Choosing moments to bound the energy of a seven-site cluster with 10 bonds in the Hubbard model

The seven sites have one orbital each, and the 10 bonds are 1–2–3–4–5, 6–7, 1–6, 1–7, 2–6, 2–7 and 3–5. The Hamiltonian is H = −t Σ hᵢⱼ + U Σ nᵢ↑nᵢ↓, where hᵢⱼ = Σσ (c†ᵢσ cⱼσ + h.c.) hops along a bond. Here t = −1 and U = 12, so energies are in units of |t|.

E₀ is the lowest energy of this finite lattice model with nine electrons. Which of 10 families of constraints raise a lower bound on it most cheaply?

Bounds are rounded outwards (lower ones down, upper ones up), and in the table of candidates, shares between 1.5% and 2% are rounded down. Unless stated otherwise, gaps and percentages come from the printed numbers.

The one-electron levels are −1.762, −1 (three times), −0.363, 2 and 3.125, so nine free electrons leave an open shell, with one in the orbital at −0.363, at a total of −9.89. With the interaction, the best determinant found gives E₀ ≤ 19.890249, and a Lanczos vector of spin 1/2 over 735 determinants gives E₀ ≤ 18.133497. Their difference, 1.756752, serves as the correlation energy.

A ground state chosen with total Sᶻ = ½ makes the matrix ⟨A†B⟩ positive semidefinite for A, B in any list of operators, and has ⟨A†(Σnᵢ − 9)⟩ = ⟨A†(Sᶻ − ½)⟩ = 0, so the least ⟨H⟩ under these conditions is a lower bound. The first list has 1, cᵢσ, nᵢ, nᵢ↑nᵢ↓, cᵢ↑cᵢ↓, the spins Sᵢ and their adjoints. Averaging over the 12 permutations of the sites that preserve H leaves 110 unknown moments, and the bound is 14.113556. No state has the optimal moments found. They make site 3 empty, single and double with probabilities p₀ = 0.000, p₁ = 0.967 and p₂ = 0.033, for which Cauchy–Schwarz limits √(⟨h₂₃⟩² + ⟨h₃₄⟩² + ⟨h₃₅⟩²) to √(8p₁)(√p₀ + √p₂) = 0.51, yet they have √(1.058² + 0.936² + 0.936²) = 1.69.

At site 1 the equations of motion are
  [c₁↑, H] = c₂↑ + c₆↑ + c₇↑ + 12n₁↓c₁↑,
  [n₁↓c₁↑, H] = 12n₁↓c₁↑ + (n₁↓c₂↑ − S⁻₁c₂↓ + c†₂↓c₁↑c₁↓) + (n₁↓c₆↑ − S⁻₁c₆↓ + c†₆↓c₁↑c₁↓) + (n₁↓c₇↑ − S⁻₁c₇↓ + c†₇↓c₁↑c₁↓).
They suggest some of these 10 candidates, each taken together with adjoints, spin-rotated images and i ↔ j:
- Hubbard operators: nᵢ↓cᵢ↑ on the 7 sites
- hops: Σσ c†ᵢσ cⱼσ on the 10 bonds
- spin-flip hops: c†ᵢ↑cⱼ↓ on the 10 bonds
- spin-dressed electrons: Sᶻᵢcⱼ↑ + S⁻ᵢcⱼ↓ on the 10 bonds
- charge-dressed electrons: nᵢcⱼ↑ on the 10 bonds
- spin-3/2 operators: S⁺ᵢcⱼ↓ on the 10 bonds
- spin-dressed Hubbard operators: Sᶻᵢ(nⱼ↓ − ½)cⱼ↑ + S⁻ᵢ(nⱼ↑ − ½)cⱼ↓ on the 10 bonds
- distant pair dressings: c†ₖ↓cᵢ↑cᵢ↓ on the 5 pairs i, k two bonds apart
- three-site operators: the spin-½ parts of c†cc, one factor per site, on the 10 connected triples
- four-site density matrices: ρ ⪰ 0 on the 11 connected sets of four

Each round tries every candidate left. The table gives the share of the remaining gap that it closes, and in brackets the moments that it adds. Of those that close at least 2% and a third of the round's largest share, the best per added moment is kept. A row ends when its family is kept, and too large means over 3500 moments. We stop after six rounds. Figures for sets whose bounds aren't printed use unrounded values.

candidate | round 1 | round 2 | round 3 | round 4 | round 5 | round 6
Hubbard operators | 83% (44)
hops | 47% (83) | 12% (67) | 15% (48) | 18% (48) | 4% (48) | 2% (37)
spin-flip hops | 13% (133) | 1% (117) | 4% (92) | 3% (92) | 1% (81) | 1% (63)
spin-dressed electrons | 0% (152) | 79% (165)
charge-dressed electrons | 18% (142) | 41% (148) | 65% (205) | 58% (290) | 55% (349)
spin-3/2 operators | 0% (213) | 11% (229) | 68% (202) | 73% (266)
spin-dressed Hubbard operators | <0.1% (169) | 56% (165) | 70% (207)
distant pair dressings | 1% (50) | 4% (66) | 4% (121) | 12% (151) | 3% (181) | 4% (220)
three-site operators | 1.5% (494) | 23% (600) | 61% (750) | 57% (957) | 51% (1070) | 73% (1044)
four-site density matrices | too large | too large | too large | too large | too large | too large

round | added | moments | largest block | seconds for the kept set | E₀ ≥ | gap/correlation energy
1 | Hubbard operators | 154 | 14 | 0.06 | 17.434393 | 40%
2 | spin-dressed electrons | 319 | 22 | 0.2 | 17.984965 | 8.5%
3 | spin-dressed Hubbard operators | 526 | 34 | 0.7 | 18.089134 | 2.5%
4 | spin-3/2 operators | 792 | 46 | 1.7 | 18.121545 | 0.68%
5 | charge-dressed electrons | 1141 | 58 | 5.0 | 18.128128 | 0.31%
6 | three-site operators | 2185 | 91 | 25 | 18.132023 | 0.084%

The spin-dressed electrons work together with the Hubbard operators: they raise the bound by under 0.001 in round 1, but by 0.550572 in round 2. Once the spin-3/2 operators are in, the gain from three-site operators falls from 0.025 to 0.006. Leaving one family out of the final set multiplies its gap by 684 (Hubbard operators), 27 (spin-dressed electrons), 3.2 (spin-dressed Hubbard operators), 3.5 (spin-3/2 operators), 4.0 (charge-dressed electrons) and 3.6 (three-site operators).

Here are some uncertified moments of the optima found, beside the symmetry-averaged trial state's. Spin correlations are left out where the energy needn't fix them yet.

moment | round 1 | round 2 | round 6 | trial state
⟨n₁⟩ | 1.329 | 1.398 | 1.397 | 1.398
⟨n₂⟩ | 1.288 | 1.258 | 1.260 | 1.260
⟨n₃⟩ | 1.250 | 1.240 | 1.248 | 1.248
⟨n₄⟩ | 1.237 | 1.153 | 1.150 | 1.149
⟨n₁↑n₁↓⟩ | 0.344 | 0.410 | 0.410 | 0.410
⟨n₂↑n₂↓⟩ | 0.302 | 0.274 | 0.276 | 0.276
⟨n₃↑n₃↓⟩ | 0.261 | 0.254 | 0.263 | 0.263
⟨n₄↑n₄↓⟩ | 0.248 | 0.167 | 0.164 | 0.163
⟨h₁₂⟩ | −0.625 | −0.507 | −0.467 | −0.465
⟨h₁₆⟩ | −0.835 | −0.921 | −0.947 | −0.949
⟨h₂₃⟩ | −0.901 | −0.741 | −0.699 | −0.696
⟨h₃₄⟩ | −0.700 | −0.656 | −0.625 | −0.623
⟨h₄₅⟩ | −0.969 | −0.791 | −0.819 | −0.821
⟨S₁·S₂⟩ | – | −0.073 | −0.044 | −0.044
⟨S₁·S₆⟩ | – | −0.174 | −0.192 | −0.193
⟨S₂·S₃⟩ | – | −0.049 | −0.049 | −0.047
⟨S₃·S₄⟩ | – | −0.142 | −0.103 | −0.102

The mean occupations per one-electron orbital, each rounded on its own, are:

level | round 1 | round 2 | round 6 | trial state
−1.762 | 1.998 | 1.870 | 1.841 | 1.840
−1.000 | 1.738 | 1.756 | 1.767 | 1.768
−0.363 | 1.152 | 1.112 | 1.073 | 1.070
2.000 | 0.428 | 0.456 | 0.469 | 0.470
3.125 | 0.207 | 0.296 | 0.316 | 0.316

With the multipliers checked in interval arithmetic, the families kept give 18.132023 ≤ E₀ ≤ 18.133497. For other values of U, here is the bracket with the first list and Hubbard operators, and the share of it that one more family closes. Families that would need 1800 moments or more in the original model are left out.

U | −8 | −2 | 1 | 2 | 4 | 8 | 16
E₀ ≤ | −36.920 | −15.943 | −7.077 | −4.410 | 0.563 | 9.617 | 26.433
E₀ ≥ | −38.091 | −16.133 | −7.122 | −4.562 | 0.170 | 8.974 | 25.732
hops | 0% | 0% | 0% | 2% | 9% | 12% | 10%
spin-flip hops | 1% | 24% | 10% | 9% | 4% | 1% | 0.4%
spin-dressed electrons | 35% | 51% | 77% | 80% | 82% | 80% | 78%
charge-dressed electrons | 34% | 56% | 67% | 60% | 50% | 42% | 41%
spin-3/2 operators | 7% | 11% | 16% | 15% | 14% | 12% | 10%
spin-dressed Hubbard operators | 8% | 14% | 26% | 24% | 29% | 47% | 60%
distant pair dressings | 6% | 13% | 9% | 6% | 5% | 4% | 4%
three-site operators | 12% | 51% | 57% | 44% | 29% | 24% | 22%